Bounds from concavity in the extended Hubbard model on a chain with triangles, hexagons and four sites per cell at n = 1

Spin-½ electrons move on an infinite one-dimensional lattice with sites A, B, C and D in each cell. Each cell's bonds, with the far end's cell offset in brackets, are of four types:
  α: A–C, A–D
  β: C–D
  γ: A–A(1)
  δ: B–D(1), C–B(1)
Coordination numbers are 4 for A, 2 for B, and 3 for C and D.

  H = Σ_bonds [−t T_ij + V q_i q_j] + Σ_sites (U/2) q_i²,

with T_ij = Σ_σ (c†_iσ c_jσ + h.c.) and q_i = n_i − 1. Here t = 1, V = 1 and U = 10. There is n = 1 electron per site, and e is the ground-state energy per site. What do energy bounds at other values of U prove about w = ⟨∂H/∂U⟩ per site, in any ground state at U = 10?

Bounds on e and w are rounded outwards (lower ones down, upper ones up). Gaps come from the printed numbers.

Here w = 0.125⟨q_i² on A⟩ + 0.125⟨q_i² on B⟩ + 0.25⟨q_i² on C and D⟩, averaged over equivalent terms. The ground state at U = 10 is a trial state at any other U, so e(U) ≤ e(10) + (U − 10)w. A lower bound at a larger U therefore limits w from below, and one at a smaller U from above.

Lower bounds come from Anderson's argument. In a symmetry-averaged state equivalent terms have equal means, so one cell of H − μ Σ q_i has the same mean as any cluster operator h with the same total coefficient for each type of term. That mean is at least the lowest level of h over all particle numbers, or the sum of these if several clusters share h. The equivalent sites are C ~ D. The coefficients are optimized on the sites A0 C0 D0 A1 (I) and A0 C0 D0 B1 (II), and then on A0 B0 A1 C1 D1 A2 B2 D3, there with T_ij and S_i·S_j allowed on further pairs (S_i the spin at i), in 30 s a point. Sites are named by position, so B1 is site B of cell 1. Upper bounds are from matrix-product states of bond dimension up to 56. The gap between the two is given relative to the energy that the upper bound gains over uncorrelated sites, filled at random so as to minimize just the on-site terms. These have energy 0.

At U = 10, with sites numbered from 1 as listed, the coefficients on four sites, at μ = −0.16, round to
  h on I = −0.82(T_12 + T_13)/2 − 0.05 T_23 − T_14 + 3.89 q_1² + 1.09 q_4² + 0.12(q_2² + q_3²)/2 + 1.37(q_1 q_2 + q_1 q_3)/2 − 0.09 q_2 q_3 + q_1 q_4 + 0.1 q_1 + 0.12 q_4 − 0.01(q_2 + q_3)/2.
  h on II = −1.02 T_12 − 0.16 T_13 − 0.95 T_23 − 2 T_24 + 0.02 q_1² + 5 q_4² + 9.58 q_2² + 0.3 q_3² + 0.98 q_1 q_2 − 0.35 q_1 q_3 + 1.09 q_2 q_3 + 2 q_2 q_4 − 0.06 q_1 + 0.16 q_4 + 0.36 q_2 − 0.03 q_3.
With 0, 1, 2, … electrons the lowest levels are about 7.17, 0.73, −1.002, −1.009, −1.006, −0.969, −0.996, 0.95, 7.59 on I; 18.19, 4.19, −1.36, −1.542, −1.537, −1.528, −1.526, 4.37, 19.05 on II. The proved minima give e ≥ [−1.0086 − 1.5420]/4 ≥ −0.638. A separate certificate, not shown, has less rounded coefficients, and its own minima over all particle numbers give −0.634.

At U = 20, the coefficients on four sites, at μ = −0.16, round to
  h on I = −0.84(T_12 + T_13)/2 − 0.04 T_23 − T_14 + 8.37 q_1² + 1.63 q_4² + 0.23(q_2² + q_3²)/2 + 2.02(q_1 q_2 + q_1 q_3)/2 − 0.23 q_2 q_3 + q_1 q_4 + 0.1 q_1 + 0.08 q_4.
  h on II = −1.03 T_12 − 0.13 T_13 − 0.96 T_23 − 2 T_24 + 10 q_4² + 19.19 q_2² + 0.58 q_3² + 0.63 q_1 q_2 − 0.65 q_1 q_3 + 1.23 q_2 q_3 + 2 q_2 q_4 − 0.02 q_1 + 0.16 q_4 + 0.31 q_2 + 0.01 q_3.
The levels are about 12.84, 1.40, −0.502, −0.44, −0.502, −0.41, −0.499, 1.57, 13.20 on I; 32.52, 9.34, −0.744, −0.744, −0.743, −0.745, −0.760, 9.65, 33.44 on II. The proved minima give e ≥ [−0.5019 − 0.7599]/4 ≥ −0.316. A separate certificate with less rounded coefficients gives −0.311.

The table's other lower bounds, including all those on 8 sites, come from separate certificates that are not shown. Unless stated otherwise, what follows uses the better lower bound in each row.
U | lower bound, 4 sites | lower bound, 8 sites | upper bound | gap
0 | −2.272 | −1.923 | – | –
2.5 | −1.573 | −1.249 | – | –
5 | −1.117 | −0.807 | −0.670 | 20%
7.5 | −0.824 | −0.546 | – | –
10 | −0.634 | −0.401 | −0.347 | 16%
15 | −0.422 | −0.258 | – | –
20 | −0.311 | −0.190 | −0.170 | 12%
30 | −0.203 | −0.124 | – | –
40 | −0.150 | −0.092 | – | –

The chords from U = 10 are:
  to 0: w ≤ (−0.347 + 1.923)/10 ≤ 0.158
  to 2.5: w ≤ (−0.347 + 1.249)/7.5 ≤ 0.121
  to 5: w ≤ (−0.347 + 0.807)/5 ≤ 0.092
  to 7.5: w ≤ (−0.347 + 0.546)/2.5 ≤ 0.080
  to 15: w ≥ (−0.258 + 0.347)/5 ≥ 0.017
  to 20: w ≥ (−0.190 + 0.347)/10 ≥ 0.015
  to 30: w ≥ (−0.124 + 0.347)/20 ≥ 0.011
  to 40: w ≥ (−0.092 + 0.347)/30 ≥ 0.008
So 0.017 ≤ w ≤ 0.080, from U = 15 and 7.5. The trial state has 0.035 (uncertified). With four sites the range is 0.007 to 0.154.

At U = 5 the best chords go to 10 and 2.5: w ≥ (−0.401 + 0.670)/5 ≥ 0.053 and w ≤ (−0.670 + 1.249)/2.5 ≤ 0.232, against 0.113 in the trial state.
At U = 20 the best chords go to 30 and 15: w ≥ (−0.124 + 0.170)/10 ≥ 0.004 and w ≤ (−0.170 + 0.258)/5 ≤ 0.018, against 0.009 in the trial state.
Thus w falls by at least 0.035 from U = 5 to 20. Concavity also fills in the table: e(12.5) is at least the average of −0.401 and −0.258, so at least −0.330, and at most −0.347 + 2.5 × (0.080) ≤ −0.147.